Adding strictly correlated electrons to 7 sites of a honeycomb lattice

A finite lattice model has any number of electrons, at most two per site. Along two unit vectors at 60°, the sites are A (3,0), B (1,1), C (2,1), D (2,2), E (3,2), F (0,3), G (1,3):

     A
  B C
     D E
  F G

The Coulomb pair energy 120/r is rounded to w = 120, 69, 60, 45, 40 at squared distances r² = 1, 3, 4, 7, 9. A pair on one site has w = 180. For 0 ≤ x ≤ 1 the mean occupations are ρ = A 1.05, B 1.05, C 1.95, D 1.05, E 0.65, F x, G 0.05 + x. A plan is a mixture of configurations (lists of occupied sites) with these means, and V(x) is the least mean repulsion of any plan.

The pair energies are
    A   B   C   D   E   F   G
A 180  69 120  69  60  40  45
B     180 120  69  45  69  60
C         180 120  69  60  69
D             180 120  69 120
E                 180  45  69
F                     180 120
G                         180

Lower bounds. For a potential u on the sites, let c be the least of repulsion minus summed u over the 2187 configurations. Averaging over a plan gives V(x) ≥ c + Σ u_i ρ_i(x), a line of slope u_F + u_G. Each u below is optimal at the stated x, and a configuration that attains c is in brackets.
1. At x = 0, u = (558, 558, 711, 558, 363, 298, 363) has c = 1512 − 3501 = −1989 (AABBCD) and Σuρ = 3398.25 + 661x, so V ≥ 1409.25 + 661x.
2. At x = 1, u = (643, 687, 840, 747, 477, 551, 663) has c = 2378 − 5461 = −3083 (AABBCDFG) and Σuρ = 4162.05 + 1214x, so V ≥ 1079.05 + 1214x.
3. Lines 1 and 2 cross at x ≈ 0.60, where u = (585, 614, 758, 651, 432, 418, 507) has c = 1911 − 4314 = −2403 (AABBCDG) and Σuρ = 3726.75 + 925x, so V ≥ 1323.75 + 925x.
4. Lines 1 and 3 cross at x ≈ 0.32, where u = (576, 576, 720, 618, 432, 343, 432) has c = 2088 − 4260 = −2172 (AABBCDD) and Σuρ = 3564.9 + 775x, so V ≥ 1392.9 + 775x.
5. Lines 2 and 3 cross at x ≈ 0.85, where u = (616, 645, 784, 691, 477, 463, 552) has c = 2504 − 5151 = −2647 (AABBCDDF) and Σuρ = 3916.05 + 1015x, so V ≥ 1269.05 + 1015x.
6. Lines 1 and 4 cross at x ≈ 0.14, where u = (576, 576, 720, 594, 408, 343, 408) has c = 2088 − 4212 = −2124 (AABBCDD) and Σuρ = 3522.9 + 751x, so V ≥ 1398.9 + 751x.
7. Lines 3 and 4 cross at x ≈ 0.46, where u = (585, 614, 758, 651, 432, 385, 474) has c = 2088 − 4458 = −2370 (AABBCDD) and Σuρ = 3725.1 + 859x, so V ≥ 1355.1 + 859x.
8. Lines 3 and 5 cross at x ≈ 0.61, where u = (616, 645, 789, 682, 463, 449, 538) has c = 2504 − 5124 = −2620 (AABBCDDF) and Σuρ = 3906.55 + 987x, so V ≥ 1286.55 + 987x.
9. Lines 2 and 5 cross at x ≈ 0.95, where u = (643, 687, 840, 747, 477, 518, 630) has c = 2607 − 5624 = −3017 (AABBCDDG) and Σuρ = 4160.4 + 1148x, so V ≥ 1143.4 + 1148x.
10. Lines 1 and 6 cross at x ≈ 0.12, where u = (576, 576, 729, 576, 381, 316, 381) has c = 2088 − 4185 = −2097 (AABBCDD) and Σuρ = 3502.65 + 697x, so V ≥ 1405.65 + 697x.
11. Lines 5 and 9 cross at x ≈ 0.94, where u = (621, 645, 789, 705, 477, 463, 566) has c = 2504 − 5194 = −2690 (AABBCDDF) and Σuρ = 3946.45 + 1029x, so V ≥ 1256.45 + 1029x.

Upper bounds. At both ends, and wherever the highest line changes, a plan attains it:
x = 0: 0.65 ABCCDE + 0.2 ABCCD + 0.05 AABBCD + 0.05 ABCCDD + 0.05 ABCCDG costs 0.65·1470 + 0.2·1107 + 0.05·1512 + 0.05·1665 + 0.05·1470 = 1409.25.
Lines 1 and 10, x = 3.6/36 = 0.1: 0.65 ABCCDE + 0.15 ABCCDG + 0.1 ABCCDF + 0.05 AABBCD + 0.05 ABCCDD costs 0.65·1470 + 0.15·1470 + 0.1·1405 + 0.05·1512 + 0.05·1665 = 1475.35.
Lines 10 and 6, x = 6.75/54 = 0.125: 0.65 ABCCDE + 0.175 ABCCDG + 0.125 ABCCDF + 0.05 AABBCDD costs 0.65·1470 + 0.175·1470 + 0.125·1405 + 0.05·2088 = 1492.775.
Lines 6 and 4, x = 6/24 = 0.25: 0.4 ABCCDE + 0.3 ABCCDG + 0.25 ABCCDEF + 0.05 AABBCDD costs 0.4·1470 + 0.3·1470 + 0.25·1813 + 0.05·2088 = 1586.65.
Lines 4 and 7, x = 37.8/84 = 0.45: 0.45 ABCCDEF + 0.3 ABCCDG + 0.2 ABCCDEG + 0.05 AABBCDD costs 0.45·1813 + 0.3·1470 + 0.2·1902 + 0.05·2088 = 1741.65.
Lines 7 and 3, x = 31.35/66 = 0.475: 0.425 ABCCDEF + 0.25 ABCCDG + 0.225 ABCCDEG + 0.05 AABBCDG + 0.05 ABCCDDF costs 0.425·1813 + 0.25·1470 + 0.225·1902 + 0.05·1911 + 0.05·2032 = 1763.125.
Lines 3 and 8, x = 37.2/62 = 0.6: 0.35 ABCCDEG + 0.3 ABCCDEF + 0.25 ABCCDFG + 0.05 AABBCDG + 0.05 ABCCDDF costs 0.35·1902 + 0.3·1813 + 0.25·1888 + 0.05·1911 + 0.05·2032 = 1878.75.
Lines 8 and 5, x = 17.5/28 = 0.625: 0.375 ABCCDEG + 0.3 ABCCDFG + 0.275 ABCCDEF + 0.05 AABBCDDF costs 0.375·1902 + 0.3·1888 + 0.275·1813 + 0.05·2504 = 1903.425.
Lines 5 and 11, x = 12.6/14 = 0.9: 0.55 ABCCDEFG + 0.3 ABCCDFG + 0.1 ABCCDEG + 0.05 AABBCDDF costs 0.55·2365 + 0.3·1888 + 0.1·1902 + 0.05·2504 = 2182.55.
Lines 11 and 9, x = 113.05/119 = 0.95: 0.65 ABCCDEFG + 0.3 ABCCDFG + 0.05 AABBCDDG costs 0.65·2365 + 0.3·1888 + 0.05·2607 = 2234.
Lines 9 and 2, x = 64.35/66 = 0.975: 0.65 ABCCDEFG + 0.25 ABCCDFG + 0.025 AABBCDGG + 0.025 AABCCDFG + 0.025 ABBCDDFG + 0.025 ABCCDDFG costs 0.65·2365 + 0.25·1888 + 0.025·2490 + 0.025·2531 + 0.025·2482 + 0.025·2635 = 2262.7.
x = 1: 0.65 ABCCDEFG + 0.2 ABCCDFG + 0.05 AABCCDFG + 0.05 ABBCDDFG + 0.05 ABCCDFGG costs 0.65·2365 + 0.2·1888 + 0.05·2531 + 0.05·2482 + 0.05·2551 = 2293.05.
Mixing neighbouring plans attains it in between, so V is exact throughout. Its greatest sag below its end-to-end chord is 65.93, and relative to that the largest gap was 109% with 2 lines, 33% with 3 or 4, 3.9% with 5, 2.0% with 6 to 8 and 0.95% with 9 or 10.

At a kink two potentials are optimal, so their difference stops a combination of counts n from fluctuating:
x | slope | in every optimal plan
0.1 | 661 → 697 | n(ABCDEFG) = 6
0.125 | 697 → 751 | 3n(EFG) + 2n(D) − n(C) = 3, and also n(DEFG) = 2
0.25 | 751 → 775 | n(DEG) = 2
0.45 | 775 → 859 | 42n(FG) + 38n(BC) + 33n(D) + 9n(A) = 198, and also n(AFG) = 2
0.475 | 859 → 925 | n(FG) = 1
0.6 | 925 → 987 | n(ABCDEFG) = 7
0.625 | 987 → 1015 | 14n(EFG) + 9n(D) − 5n(C) = 27, and also n(DEFG) = 3
0.9 | 1015 → 1029 | 14n(DG) + 5n(AC) = 43
0.95 | 1029 → 1148 | 64n(G) + 55n(F) + 51n(C) + 42n(BD) + 22n(A) = 327, and also n(G) = 1
0.975 | 1148 → 1214 | n(FG) = 2
For any bias b between 1029 and 1148, V(x) − bx is least at x = 0.95. Of the slope's overall rise of 553, the kinks where the total number is sharp carry 36 at x = 0.1 (six electrons) and 62 at x = 0.6 (seven electrons).